Weighted clusters for the spin-1/2 Heisenberg model on the Union Jack lattice, J = (1, 0.4)

Spins 1/2 sit on the infinite Union Jack lattice (the dual of the tiling 4.8²). Its 2D cell has two sites (A, B), and A(1,0) is A shifted by (1,0) cells. Each cell's six bonds form two symmetry classes:
class 1, J₁ = 1: A–A(1,0), A–A(0,1) (making a connected net)
class 2, J₂ = 0.4: A–B, A–B(1,0), A–B(0,−1), A–B(1,−1) (making a connected net)
H = Σ J Sᵢ·Sⱼ counts each bond once, with ħ = 1. Bound the ground-state energy per site, e.

Bounds are rounded outwards (lower ones down, upper ones up), and a tiny safety margin can shift even round values. Unless stated otherwise, gaps and percentages come from the printed numbers.

Let c₁, c₂ be the means of ⟨S·S⟩ over each class. Then e = c₁ + 0.8 c₂. Adding angular momenta shows 4c₁ ≥ −3/2 on a four-arm star (A, A(1,0), A(−1,0), A(0,1), A(0,−1)) and 4c₁ + 4c₂ ≥ −2 on a square pyramid (B, A, A(−1,1), A(−1,0), A(0,1)). Multiplying by 0.05 and 0.2 and summing gives e ≥ −0.4750.

Any state bounds e from above. These repeat a unit along the given cell vectors, perhaps with commuting or disjoint gates on top, so that interval arithmetic can evaluate them on the infinite lattice.
optimized unit | repeated by | e ≤
four unentangled spins | (1,1) (1,−1) | −0.27 + 10⁻⁶
four spins with 12 commuting gates exp(−iθSᶻSᶻ), one a bond, in local axes | (1,1) (1,−1) | −0.3422
one 16-site cluster | (2,−2) (1,3) | −0.3253
one 16-site cluster joined by two 4-site gates | (2,2) (2,−2) | −0.3502

For Anderson's cluster bound, spread one cell's total couplings, 2 for c₁ and 1.6 for c₂, over the matching terms in a cluster, to make an operator W. Averaged over its symmetry copies, ⟨W⟩ = 2e in the ground state, so e ≥ λ/2 for its lowest eigenvalue λ. The weights can be tuned, and other terms added with weights that cancel over equivalent places, since neither changes that average. These are six of 50 clusters tried with tuned weights, each the best trade-off of bound and simplicity in its size range, except V, picked as a weaker contrast:
I, B with its four neighbours: B, A, A(−1,0), A(0,1), A(−1,1)
II, a class-2 bond with six of its eight neighbours: A, B, A(−1,0), A(0,1), B(1,0), B(0,−1), A(1,0), A(0,−1)
III, a class-2 bond with its eight neighbours and one further site: A, B, A(−1,1), B(1,−1), A(1,−1), A(−1,0), A(0,1), A(1,0), A(0,−1), B(1,0), B(0,−1)
IV, A with its eight neighbours and four further sites: A, B, B(1,0), B(0,−1), B(1,−1), A(1,0), A(−1,0), A(0,1), A(0,−1), A(1,1), A(1,−1), A(−1,1), A(−1,−1)
V, B with its four neighbours and eight further sites: B, A, A(−1,0), A(0,1), A(−1,1), B(1,0), B(−1,0), B(0,1), B(0,−1), B(1,1), B(1,−1), B(−1,1), B(−1,−1)
VI, a class-1 bond with its twelve neighbours and two further sites: A, A(1,0), B(1,0), B(1,−1), A(−1,0), A(2,0), A(0,1), A(0,−1), A(1,1), A(1,−1), B(1,1), B(1,−2), B, B(0,−1), B(2,0), B(2,−1)

The table has certified lower bounds on e, with the number of free weights in brackets. The gap is from a row's best bound to the best trial state's energy, relative to that energy's magnitude, 0.3502.
cluster | sites | bonds by class | equal weights | tuned weights | added pair terms | added four-site terms | gap | seconds
I | 5 | 4+4 | −0.5001 | none free | none free | none free | 43% | <0.1
II | 8 | 4+9 | −0.5442 | −0.4066 (5) | −0.4061 (9) | −0.4056 (63) | 16% | 0.3
III | 11 | 8+14 | −0.4767 | −0.4025 (5) | −0.4018 (10) | −0.3946 (83) | 13% | 10
IV | 13 | 12+16 | −0.4289 | −0.3992 (3) | −0.3948 (6) | −0.3902 (53) | 11% | 17
V | 13 | 4+16 | −0.5222 | −0.5001 (2) | −0.5001 (6) | −0.5001 (53) | 43% | 2
VI | 16 | 9+24 | −0.4594 | −0.3956 (8) | −0.3923 (24) | not run | 12% | 31
On IV, tuned weights close 38% of the gap from −0.4289, added pair terms 5.6% and added four-site terms 5.8%. The 11 sites of III beat the 13 of V by 0.1055.

Number the sites of VI from 1 to 16. Each row's terms share its weight evenly.
for | terms | equal weight | mean in a ground state of that W | tuned weight
c₁ | 1–2 | 2/9 | −0.307 | 0.49
c₁ | 1–5, 2–6 | 4/9 | −0.371 | 0.46
c₁ | 1–7, 1–8, 2–9, 2–10 | 8/9 | −0.352 | 0.98
c₁ | 7–9, 8–10 | 4/9 | −0.472 | 0.07
c₂ | 1–3, 1–4, 2–3, 2–4 | 4/15 | −0.025 | 0.64
c₂ | 1–13, 1–14, 2–15, 2–16 | 4/15 | 0.184 | 0.44
c₂ | 3–7, 3–9, 4–8, 4–10 | 4/15 | −0.035 | 0.18
c₂ | 5–13, 5–14, 6–15, 6–16 | 4/15 | −0.394 | 0.12
c₂ | 7–11, 8–12, 9–11, 10–12 | 4/15 | −0.048 | 0.05
c₂ | 7–13, 8–14, 9–15, 10–16 | 4/15 | −0.294 | 0.17
Equal weights let c₂ be −0.394 on 5–13 but 0.184 on the equivalent 1–13. Tuning gives these two terms the weights 0.030 and 0.11, and both means become −0.065 in a mixture of the tuned W's lowest states. For total Sᶻ = 0, 1, 2, 3, 4, W's lowest levels are −0.7913, −0.7913, −0.7913, −0.7913, −0.7897, and no other sector goes below the least of them. With these rounded weights, interval Cholesky factorization proves W ≥ −0.7914, so e ≥ −0.3957. The table's −0.3956 comes from a separate certificate, with the weights tuned to seven decimals.

That optimum still tells apart operators that the lattice makes equivalent. Added terms equalize the sets (a), (b) and (c) in turn, each the best of up to four tried, using nine of the 16 further free weights.
set | added terms | mean just before its turn | weight
(a) | S·S on 3–4 | 0.239 | 0.005
(a) | S·S on 3–11, 4–12 | 0.053 | −0.02
(a) | S·S on 3–13, 3–15, 4–14, 4–16 | 0.216 | 0.003
(a) | S·S on 13–14, 15–16 | 0.242 | 0.012
(b) | S·S on 1–11, 1–12, 2–11, 2–12 | −0.029 | −0.04
(b) | S·S on 1–15, 1–16, 2–13, 2–14 | −0.012 | 0.027
(b) | S·S on 3–5, 3–6, 4–5, 4–6 | −0.031 | 0.041
(b) | S·S on 3–8, 3–10, 4–7, 4–9 | −0.032 | −0.008
(b) | S·S on 7–14, 8–13, 9–16, 10–15 | −0.029 | 0.04
(b) | S·S on 7–15, 8–16, 9–13, 10–14 | −0.080 | −0.06
(c) | S·S on 1–9, 1–10, 2–7, 2–8 | 0.229 | −0.25
(c) | S·S on 5–7, 5–8, 6–9, 6–10 | 0.244 | 0.25
The ten earlier weights are now 0.502, 0.501, 0.977, 0.02, 0.602, 0.526, 0.133, 0.109, 0.074, 0.156. With this rounding, W ≥ −0.7868, so e ≥ −0.3934, a gain of 0.0023. With unrounded weights, the three steps bring 14%, 34% and 52% of the gain. The table's −0.3923 comes from a separate certificate, with all 24 free weights tuned to seven decimals.

The best lower bound is the table's entry for IV with added four-site terms, whose certificate isn't printed. So −0.3902 ≤ e ≤ −0.3502, which is 0.0802 to 0.1202 below the unentangled state's −0.27. Diagonalizing 20 sites with periods (3,−1) (1,3) gives an uncertified −0.3782.
uncertified mean | optimum of cluster IV | best trial state | difference × coefficient in e
c₁ | −0.3361 | −0.3063 | 0.0298
c₂ | −0.0676 | −0.0550 | 0.0101
The last column adds up to 0.0399, which differs from cluster IV's gap of 0.0400 owing to rounding.

Retuning cluster IV, without added terms, at other values of J₂ gives these bounds, beside its uncertified means:
J₂ | e ≥ | c₁ | c₂
−0.2 | −0.3782 | −0.37 | 0.03
0 | −0.3728 | −0.37 | 0.00
0.2 | −0.3787 | −0.37 | −0.03
0.6 | −0.4409 | −0.27 | −0.14
0.8 | −0.5083 | −0.18 | −0.20
1.2 | −0.6979 | −0.02 | −0.28
Used as a trial state at another J₂, the original ground state has energy e + (2c₂)(J₂ − 0.4), which can't be below that row's bound. Since e ≤ −0.3502, J₂ = 0.8 gives c₂ ≥ (−0.5083 + 0.3502)/0.8 ≥ −0.198 and J₂ = −0.2 gives c₂ ≤ (−0.3782 + 0.3502)/(−1.2) ≤ 0.024.